Ground-state bootstrap of a chain of quartic oscillators

On the whole of ℝ³, with ħ = 1, H = ½(p_x² + p_y² + p_z²) + V and
  V = 0.1(x⁴ + y⁴ + z⁴) + 0.5[(x − y)⁴ + (y − z)⁴].
Bound the ground energy E₀ on both sides.

Bounds, including derived ones, are rounded outwards (lower ones down, upper ones up). Widths and growth factors come from the printed numbers, and keep two significant digits.

Expanded, V = 0.6x⁴ − 2x³y + 3x²y² − 2xy³ + 1.1y⁴ − 2y³z + 3y²z² − 2yz³ + 0.6z⁴. The ground state is invariant under (x, y, z) → (−x, −y, −z) and (x, z) → (z, x). The partial derivatives of V are
  V_x = 2.4x³ − 6x²y + 6xy² − 2y³
  V_y = −2x³ + 6x²y − 6xy² + 4.4y³ − 6y²z + 6yz² − 2z³
  V_z = −2y³ + 6y²z − 6yz² + 2.4z³
Stationarity, ⟨[H, O]⟩ = 0, gives
  O = xp_x: ⟨p_x²⟩ = 2.4⟨x⁴⟩ − 6⟨x³y⟩ + 6⟨x²y²⟩ − 2⟨xy³⟩
  O = yp_y: ⟨p_y²⟩ = −2⟨x³y⟩ + 6⟨x²y²⟩ − 6⟨xy³⟩ + 4.4⟨y⁴⟩ − 6⟨y³z⟩ + 6⟨y²z²⟩ − 2⟨yz³⟩
  O = xp_y − yp_x: −2⟨x⁴⟩ + 3.6⟨x³y⟩ − 1.6⟨xy³⟩ − 6⟨xy²z⟩ + 6⟨xyz²⟩ − 2⟨xz³⟩ + 2⟨y⁴⟩ = 0
  O = yp_z − zp_y: 2⟨x³z⟩ − 6⟨x²yz⟩ + 6⟨xy²z⟩ − 2⟨y⁴⟩ + 1.6⟨y³z⟩ − 3.6⟨yz³⟩ + 2⟨z⁴⟩ = 0
So E₀ = ⟨ε⟩, with ε = 1.8x⁴ − 6x³y + 9x²y² − 6xy³ + 3.3y⁴ − 6y³z + 9y²z² − 6yz³ + 1.8z⁴.

Every state has ⟨O†O⟩ ≥ 0, and the ground state also has ⟨O†[H, O]⟩ ≥ 0, as O cannot lower its energy. For O = ∂_x + W, with a polynomial W, these are ⟨P⟩ ≥ 0 and ⟨N⟩ ≥ 0, where
  P = xV_x + W² − W_x, N = ½V_xx − 2WV_x + 0.5|∇W|², and likewise in the other variables.

From below:
  O = ∂_x + 1.1x − 0.5y − 0.1z: P₁ = 2.4x⁴ − 6x³y + 6x²y² − 2xy³ + 1.21x² − 1.1xy − 0.22xz + 0.25y² + 0.1yz + 0.01z² − 1.1
  O = ∂_y − 0.5x + 1.5y − 0.5z: P₂ = −2x³y + 6x²y² − 6xy³ + 4.4y⁴ − 6y³z + 6y²z² − 2yz³ + 0.25x² − 1.5xy + 0.5xz + 2.25y² − 1.5yz + 0.25z² − 1.5
  O = ∂_z − 0.1x − 0.5y + 1.1z: P₃ = −2y³z + 6y²z² − 6yz³ + 2.4z⁴ + 0.01x² + 0.1xy − 0.22xz + 0.25y² − 1.1yz + 1.21z² − 1.1
  ε − 0.5P₁ − 0.5P₂ − 0.5P₃ = 0.6x⁴ − 2x³y + 3x²y² − 2xy³ + 1.1y⁴ − 2y³z + 3y²z² − 2yz³ + 0.6z⁴ − 0.735x² + 1.25xy − 0.03xz − 1.375y² + 1.25yz − 0.735z² + 1.85
This equals 1.36 + vᵀGv, where the positive pivots of G's Gaussian elimination show that it is a sum of squares:
  v = (z², yz, y², xz, xy, x², 1), G = [0.6, −1, 0.54, 0, 0.01, −0.01, −0.3675; −1, 1.92, −1, −0.01, −0.02, 0.01, 0.625; 0.54, −1, 1.1, 0.02, −1, 0.54, −0.6875; 0, −0.01, 0.02, 0.02, −0.01, 0, −0.015; 0.01, −0.02, −1, −0.01, 1.92, −1, 0.625; −0.01, 0.01, 0.54, 0, −1, 0.6, −0.3675; −0.3675, 0.625, −0.6875, −0.015, 0.625, −0.3675, 0.49], pivots ≈ 0.60, 0.25, 0.57, 0.019, 0.13, 0.063, 0.021
Hence E₀ ≥ 1.36.

From above:
  O = ∂_x + 2.4x − 0.3y − 0.1z: N₄ = −11.52x⁴ + 30.24x³y + 0.48x³z − 32.4x²y² − 1.2x²yz + 13.2xy³ + 1.2xy²z − 1.2y⁴ − 0.4y³z + 3.6x² − 6xy + 3y² + 2.93
  O = ∂_y − 0.3x + 3.1y − 0.3z: N₅ = −1.2x⁴ + 16x³y − 1.2x³z − 40.8x²y² + 3.6x²yz + 39.84xy³ − 7.2xy²z + 3.6xyz² − 1.2xz³ − 27.28y⁴ + 39.84y³z − 40.8y²z² + 16yz³ − 1.2z⁴ + 3x² − 6xy + 6.6y² − 6yz + 3z² + 4.895
  O = ∂_z − 0.1x − 0.3y + 2.4z: N₆ = −0.4xy³ + 1.2xy²z − 1.2xyz² + 0.48xz³ − 1.2y⁴ + 13.2y³z − 32.4y²z² + 30.24yz³ − 11.52z⁴ + 3y² − 6yz + 3.6z² + 2.93
  −ε − 0.21N₄ − 0.16N₅ − 0.21N₆ = 0.8112x⁴ − 2.9104x³y + 0.0912x³z + 4.332x²y² − 0.324x²yz − 3.0624xy³ + 0.648xy²z − 0.324xyz² + 0.0912xz³ + 1.5688y⁴ − 3.0624y³z + 4.332y²z² − 2.9104yz³ + 0.8112z⁴ − 1.236x² + 2.22xy − 2.316y² + 2.22yz − 1.236z² − 2.0138
This equals −3.1 + vᵀGv:
  v = (z², yz, y², xz, xy, x², 1), G = [0.8112, −1.4552, 0.73, 0.0456, 0, −0.05, −0.618; −1.4552, 2.872, −1.5312, −0.162, 0.2, 0, 1.11; 0.73, −1.5312, 1.5688, 0.124, −1.5312, 0.73, −1.158; 0.0456, −0.162, 0.124, 0.1, −0.162, 0.0456, 0; 0, 0.2, −1.5312, −0.162, 2.872, −1.4552, 1.11; −0.05, 0, 0.73, 0.0456, −1.4552, 0.8112, −0.618; −0.618, 1.11, −1.158, 0, 1.11, −0.618, 1.0862], pivots ≈ 0.81, 0.26, 0.72, 0.073, 0.086, 0.052, 0.0092
Hence E₀ ≤ 3.1.

Give weight 1 to x, y and z and weight 2 to each momentum. Both conditions, for all O up to a total weight, and stationarity, for products of two such O, form a semidefinite program in the moments. Its least and greatest ⟨H⟩ bound E₀, and its duals are checked exactly. The width between the bounds is relative to the zero-point energy, E₀ − min V ≈ 1.93.

constraints | free moments | lower | upper | width | seconds
⟨V⟩ with position moments only | 13 | 0 | none | — | 0.04
weight 2, without ⟨O†[H, O]⟩ ≥ 0 | 12 | 1.41 | none | — | 0.04
weight 2 (13 operators) | 12 | 1.41 | 2.72 | 0.68 | 0.07
weight 3 (32 operators) | 32 | 1.9219 | 1.980 | 0.030 | 0.2
weight 4 (71 operators) | 65 | 1.926295 | 1.92705 | 3.9×10⁻⁴ | 1
weight 5 (140 operators) | 129 | 1.92631899 | 1.9263204 | 7.3×10⁻⁷ | 8
weight 6 (259 operators) | 225 | 1.92631913 | 1.92631915 | 1.0×10⁻⁸ | 86

Trial states give E₀ ≤ 2.26 (Hartree product) and E₀ ≤ 1.92631914 (24 oscillator states a variable). The bootstrap's upper bound passes the first at weight 3.

With constraints left out at weight 4, each bound's distance from the opposite end of the best interval, [1.92631913, 1.92631914], grows by the factor in brackets:

restriction | lower | upper
momenta appear in no product | 1.914 (×510) | 2.59 (×910)
no product of two momenta | 1.92607 (×10) | 1.92718 (×1.2)
no O above weight 2 mixes three variables | 1.926268 (×2.1) | 1.92730 (×1.3)
⟨O†O⟩ only without momenta | 1.59 (×14000) | 2.05 (×170)
no O of weight 4 acts on y | 1.9248 (×63) | 1.956 (×41)

The same constraints bound other means. The further columns are uncertified.

mean of | certified at weight 4 | a loose optimum at weight 2, without ⟨O†[H, O]⟩ ≥ 0 | Hartree product state
x² | [0.42662, 0.42722] | 0.5423 | 0.28
y² | [0.37087, 0.37140] | 0.46 | 0.21
xy | [0.18487, 0.18538] | 0.21 | 0 within 10⁻⁴
xz | [0.12566, 0.12627] | 0.13 | 0 within 10⁻⁴
x⁴ | [0.5151, 0.5162] | 0.3645 | 0.22
p_x² | [0.76814, 0.76858] | 0.56 | 0.89

The loose optimum has ⟨x⁴⟩/⟨x²⟩² = 1.24, while the true ratio is in [2.822, 2.837]. O = x + y + z − 0.01x³ − 0.05x²y − 0.02x²z − 0.02xz² − 0.05yz² − 0.01z³ has zero mean, ⟨O[H, O]⟩ ≤ 1.3761 and ⟨O²⟩ ≥ 2.0382, so E₁ − E₀ ≤ 0.676 (diagonalization gives 0.674). The variance of x is at least 0.426, so the dipole sum rule makes its polarizability at least 4 × 0.426² ≥ 0.725.